The occupation of π₅ in 3-methylthiophene from energy bounds alone

3-Methylthiophene, C₅H₆S, has the SMILES Cc1ccsc1, whose order numbers its heavy atoms. Its heavy atoms are held planar, with these (x, y, z) in Å and their images under x → −x: C1 (0, −0.24, −1.73), C2 (0, −0.17, −0.22), C3 (0, 1.05, 0.53), C4 (0, 0.84, 1.88), S5 (0, −0.81, 2.25), C6 (0, −1.25, 0.61), H on C1 (0, −1.27, −2.08), H on C1 (−0.88, 0.26, −2.15). The other hydrogens lie on the outer bisectors, with C–H = 1.09 Å. π means odd in x. Ĥ is the Coulomb Hamiltonian of 8 π electrons (44 more are frozen) in 7 orbitals: π₁² π₂² π₃² π₄² of Hartree–Fock (RHF) in cc-pVDZ, and the 3 virtual π combinations closest to the STO-3G space. Its rounded integrals define a finite-basis problem, not the continuum one. Energies are in mEh, with totals counted from E(RHF) = −590.360 Eh. The Fock levels are π₁ −577 (42% on C1), π₂ −509 (31% on S5), π₃ −333 (47% on S5), π₄ −320 (37% on C6), π₅ 235, π₆ 354 (34% each on C2 and C3) and π₇ 655 (47% each on C1 and H). Percentages are uncertified weights of orbitals on atoms (all H together) and, below, of vectors in excitations i → a of the RHF determinant (only the largest are listed).

ψ is the lowest of 490 ¹A′ states (in Cs), and A is the occupation of π₅, the number of electrons in that orbital. Operators are projected on these states. Enclose ⟨A⟩ in ψ from the concavity of the lowest energy of Ĥ + λA, using a sharp floor under the second level and these trial states, found anew at each λ in fixed orbitals: configuration interaction truncated by excitation rank. Bounds are rounded outwards. Widths are taken from the printed bounds; other table entries, intermediate steps and diagnostics use unrounded values.

As exceptions, the worked example's bounds on ⟨A⟩, its δ, each λ* and ratios quoted in the text come from the printed numbers. The Ritz bound U is rounded up, and Temple's L down.

The RHF value is 0. A's spectrum lies between A₋ = 0 and A₊ = 2. With ψ as a trial state, the lowest ¹A′ level of Ĥ + λA obeys E₀(λ) ≤ E₀(0) + λ⟨A⟩. So ⟨A⟩ is enclosed by a Ritz bound U ≥ E₀(0) and Temple's L = E − σ²/(β − E) ≤ E₀(±λ), where E and σ are a trial state's mean energy and spread. β is the second level (at λ = 0, 50% π₃ → π₅) rounded down, and is proved by an untimed Cholesky factorization after lifting the lowest state. λ is in mEh.

CISDT (255 functions) has U = −51.8. At λ = 500, L = −36.09 − 40.159²/(397 + 36.09) ≈ −39.9, so ⟨A⟩ ≥ (−39.9 + 51.8)/500 ≈ 0.02. At λ = −100, L = −60.39 − 65.349²/(158 + 60.39) ≈ −80.0, so ⟨A⟩ ≤ (−51.8 + 80.0)/100 ≈ 0.29.
λ | E | σ | β | L | ⟨A⟩
−500 | −488.2 | 131 | −413 | −717.6 | ≤ 1.34
−200 | −78.4 | 84.1 | 44 | −136.3 | ≤ 0.43
−100 | −60.4 | 65.3 | 158 | −80.0 | ≤ 0.29
−50 | −55.5 | 60.2 | 208 | −69.3 | ≤ 0.35
−20 | −53.2 | 57.7 | 236 | −64.7 | ≤ 0.65
0 | −51.8 | 56.3 | 253 | −62.2 | –
100 | −46.5 | 50.7 | 324 | −53.5 | ≥ −0.02
200 | −42.8 | 46.9 | 362 | −48.3 | ≥ 0.01
500 | −36.1 | 40.2 | 397 | −39.9 | ≥ 0.02
1000 | −30.7 | 34.9 | 412 | −33.5 | ≥ 0.01
2000 | −26.1 | 30.6 | 422 | −28.2 | ≥ 0.01

Summed over excited states, the uncertified curvature −E₀″(0) is χ = 2×0.110²/409 (23% π₃ → π₅) + 2×0.182²/617 (24% π₄² → π₅²) + 2×0.142²/625 (51% π₁ → π₅) + 2×0.104²/874 (28% π₃ π₄ → π₅ π₆) + … ≈ 0.000344. If the uncertainty δ = U − L(0) = 10.4 and χ stayed constant, ±λ would give a width of 2δ/λ + χλ, which is least, 0.17, at λ* = √(20.8/0.000344) ≈ 250. At the two best λ, though, E − L is 3.7 and 20. Of the actual 0.27, rounding aside, about 68% comes from the errors of L, 24% from curvature and the rest from the error of U. Upper bounds E cannot replace L: doing so at λ = ±20 would claim [0.0623, 0.0684], and miss the true 0.0714.

For each trial space, trying round λ in a range set by λ*, the excitation gap and A's spread, and with the width in units of 0.0714, the distance from RHF's 0 to the uncertified true 0.0714:
trial | dimension | ms each | δ | λ* | best λ tried | lower | upper | width
RHF | 1 | <0.1 | 200 | 1100 | 2000, −100 | A₋ | A₊ | 28
CISD | 91 | 0.7 | 11 | 250 | 500, −100 | 0.02 | 0.30 | 3.9
CISDT | 255 | 3 | 10 | 250 | 500, −100 | 0.02 | 0.29 | 3.8
CISDTQ | 420 | 10 | 0.14 | 29 | ±20 | 0.061 | 0.084 | 0.32
CISDTQ5 | 480 | 15 | 0.12 | 26 | ±20 | 0.063 | 0.082 | 0.27

From CISDT to CISDTQ5, δ shrinks 83-fold and the width 14-fold. The largest changes of occupation from RHF are π₂ −0.018, π₃ −0.031, π₄ −0.065, π₅ +0.071 and π₆ +0.046 (uncertified).

Varying C1–C2 (moving its two sides rigidly), with new orbitals, CISDTQ5 gives:
C1–C2 | RHF value | β − U | δ | λ | lower | upper
1.30 Å | 0 | 304 | 0.11 | ±20 | 0.062 | 0.081
1.51 Å | 0 | 307 | 0.12 | ±20 | 0.063 | 0.082
1.70 Å | 0 | 308 | 0.12 | ±20 | 0.063 | 0.083
1.80 Å | 0 | 308 | 0.12 | ±20 | 0.063 | 0.083